Contact forces on a line: energy bounds for AABBC with masses 1 : 1 : 1

Particles on a continuous line, at zero total momentum, have H = Σpᵢ²/2mᵢ − Σgᵢⱼ δ(xᵢ − xⱼ), with ħ = 1, masses m_A = 1, m_B = 1 and m_C = 1, and couplings g_AA = 3, g_AB = 3, g_AC = 1, g_BB = 1 and g_BC = 1. Like particles are bosons. Bound the bottom E of the spectrum of AABBC, and test its stability.

Bounds given as decimals are rounded outwards (lower ones down, upper ones up), and decimal values of ε down. Percentages come from the printed numbers.

Pairs. If the kinetic energy is shared out as Σaᵢⱼpᵢⱼ², with pᵢⱼ conjugate to xᵢ − xⱼ, each attractive pair contributes at least −g²/4a. With μ the reduced mass, the naive a = 1/(8μ) drops the pairs' overall motion, and Hall and Post's a = (mᵢ + mⱼ)/(2μΣm) does not. Their optimized version also mixes spectators' momenta into each pᵢⱼ (particles are numbered alphabetically). Percentages are gaps to the best upper bound, relative to its size.
The attractive pairs AA, AB, AC, BB and BC get a = (1/4, 1/4, 1/4, 1/4, 1/4) and E ≥ −9 + 4 × (−9) + 2 × (−1) − 1 + 2 × (−1) = −50 (129%), or a = (2/5, 2/5, 2/5, 2/5, 2/5) and E ≥ −45/8 + 4 × (−45/8) + 2 × (−5/8) − 5/8 + 2 × (−5/8) = −125/4 (43%). With p₁₂ = (p₁ − p₂)/2, p₁₃ = (p₁ − p₃)/2 + (1/27)(p₂ + p₅) + (5/54)p₄, p₁₅ = (p₁ − p₅)/2 + (1/4)(p₂ + p₃ + p₄), p₃₄ = (p₃ − p₄)/2 and p₃₅ = (p₃ − p₅)/2 + (23/104)(p₁ + p₂) + (5/26)p₄, the shares can be a = (0.50257, 0.54339, 0.25243, 0.19175, 0.23746), rounded down, and E ≥ −26.43 (21%).

Orderings. Cut space into the orderings of the particles, and split each contact's g into shares y and y′ for the two orderings that meet there. In one ordering, give the particles numbers u that step up by y from left to right. Completing the squares |∂ᵢΨ + 2mᵢuᵢΨ|², with Σmu shifted to 0, absorbs those shares and leaves the energy ε = −2[Σmu² − (Σmu)²/Σm], so E ≥ min ε. One choice is y = g/2. Another is Barta's, 2mᵢuᵢ = −∂ᵢ ln ψ for ψ = exp(−Σκᵢⱼ|xᵢ − xⱼ|) with κ = μg, and then ε is ψ's local energy. Mirror images are counted together.
Here κ = 3/2 (AA), 3/2 (AB), 1/2 (AC), 1/2 (BB) and 1/2 (BC).
ordering | ε for y = g/2 | 2mu from ψ | its ε
AABBC | −107/5 | −5, −2, 2, 3, 2 | −23
AABCB | −107/5 | −5, −2, 2, 1, 4 | −25
AACBB | −53/5 | −5, −2, 0, 3, 4 | −27
ABABC | −173/5 | −5, −1, 1, 3, 2 | −20
ABACB | −107/5 | −5, −1, 1, 1, 4 | −22
ABBAC | −103/5 | −5, −1, 0, 4, 2 | −23
ABBCA | −53/5 | −5, −1, 0, 1, 5 | −26
ABCAB | −17 | −5, −1, 0, 2, 4 | −23
ABCBA | −17 | −5, −1, 0, 1, 5 | −26
ACABB | −67/5 | −5, −1, −1, 3, 4 | −26
ACBAB | −107/5 | −5, −1, 0, 2, 4 | −23
BAABC | −173/5 | −4, −2, 1, 3, 2 | −17
BAACB | −107/5 | −4, −2, 1, 1, 4 | −19
BABAC | −173/5 | −4, −2, 0, 4, 2 | −20
BACAB | −17 | −4, −2, 0, 2, 4 | −20
BBAAC | −25 | −4, −3, 1, 4, 2 | −23
Halving is limited by ABABC, where u = (0, 3/2, 3, 9/2, 5) and E ≥ −2[113/2 − 14²/5] = −173/5 (59%). Barta's choice is limited by AACBB, and gives E ≥ −27 (24%).

Best shares. Maximizing min ε, with y + y′ ≥ g at each contact, is a convex problem, whose solution is rounded here. The last column compares its multipliers with the orderings' probabilities in the best one-term trial state, each rounded so that they add up to 1.
ordering | y | ε | probability
AABBC | 1.5, 1.834, 0.5, −0.226 | −21.89 | 0.086 / 0.087
AABCB | 1.5, 1.739, −0.244, 1.226 | −21.89 | 0.054 / 0.049
AACBB | 1.5, 0.869, 1.244, 0.5 | −21.89 | 0.043 / 0.038
ABABC | 1.781, 1.166, 1.122, −0.337 | −21.90 | 0.091 / 0.096
ABACB | 1.708, 1.261, 0.084, 1.337 | −21.90 | 0.057 / 0.054
ABBAC | 1.882, 0.5, 1.878, −0.651 | −21.90 | 0.084 / 0.084
ABBCA | 1.891, 0.5, 0.52, 1.651 | −21.89 | 0.045 / 0.040
ABCAB | 1.734, 0.577, 0.916, 1.19 | −21.89 | 0.050 / 0.046
ABCBA | 1.81, 0.48, 0.48, 1.81 | −21.90 | 0.022 / 0.019
ACABB | 1.657, 0.131, 1.823, 0.5 | −21.89 | 0.048 / 0.043
ACBAB | 1.66, 0.423, 1.177, 1.109 | −21.90 | 0.050 / 0.047
BAABC | 1.219, 1.5, 1.243, −0.416 | −21.90 | 0.099 / 0.114
BAACB | 1.292, 1.5, 0.105, 1.416 | −21.90 | 0.061 / 0.064
BABAC | 1.118, 1.189, 1.757, −0.66 | −21.89 | 0.094 / 0.101
BACAB | 1.266, 0.895, 0.895, 1.266 | −21.89 | 0.027 / 0.027
BBAAC | 0.5, 1.811, 1.5, −0.657 | −21.90 | 0.089 / 0.091
So E ≥ −21.90, and with six decimals in y, E ≥ −21.891 (0.32%, 0.1 s).

Upper bounds. The state exp(−Σ c × gap between neighbours) is continuous if each rate c depends only on the two groups that the gap separates, and an ordering then has weight Π1/c, as does its mirror image.
Barta's ψ has c = 5 (A|ABBC), 4 (B|AABC), 2 (C|AABB), 7 (AA|BBC), 6 (AB|ABC), 6 (AC|ABB), 7 (BB|AAC) and 5 (BC|AAB), and the weighted mean of its ε gives E ≤ −21.68. Rates (4.9, 4.1, 2.3, 6.8, 6.2, 6, 6.9, 5.3) give −21.787, and a sum of six such terms gives −21.821 (9.6 s).

Result. The same method bounds the fragments, whose energies are the break-up thresholds. For the whole cluster, −21.891 ≤ E ≤ −21.821. The thresholds obey E(AABB) ≥ −18.234, E(AABC) ≥ −11.161, E(AAB) + E(BC) ≥ −9.250 and E(ABBC) ≥ −7.803, and the rest are no lower than the last, so AABBC is stable by at least 3.5.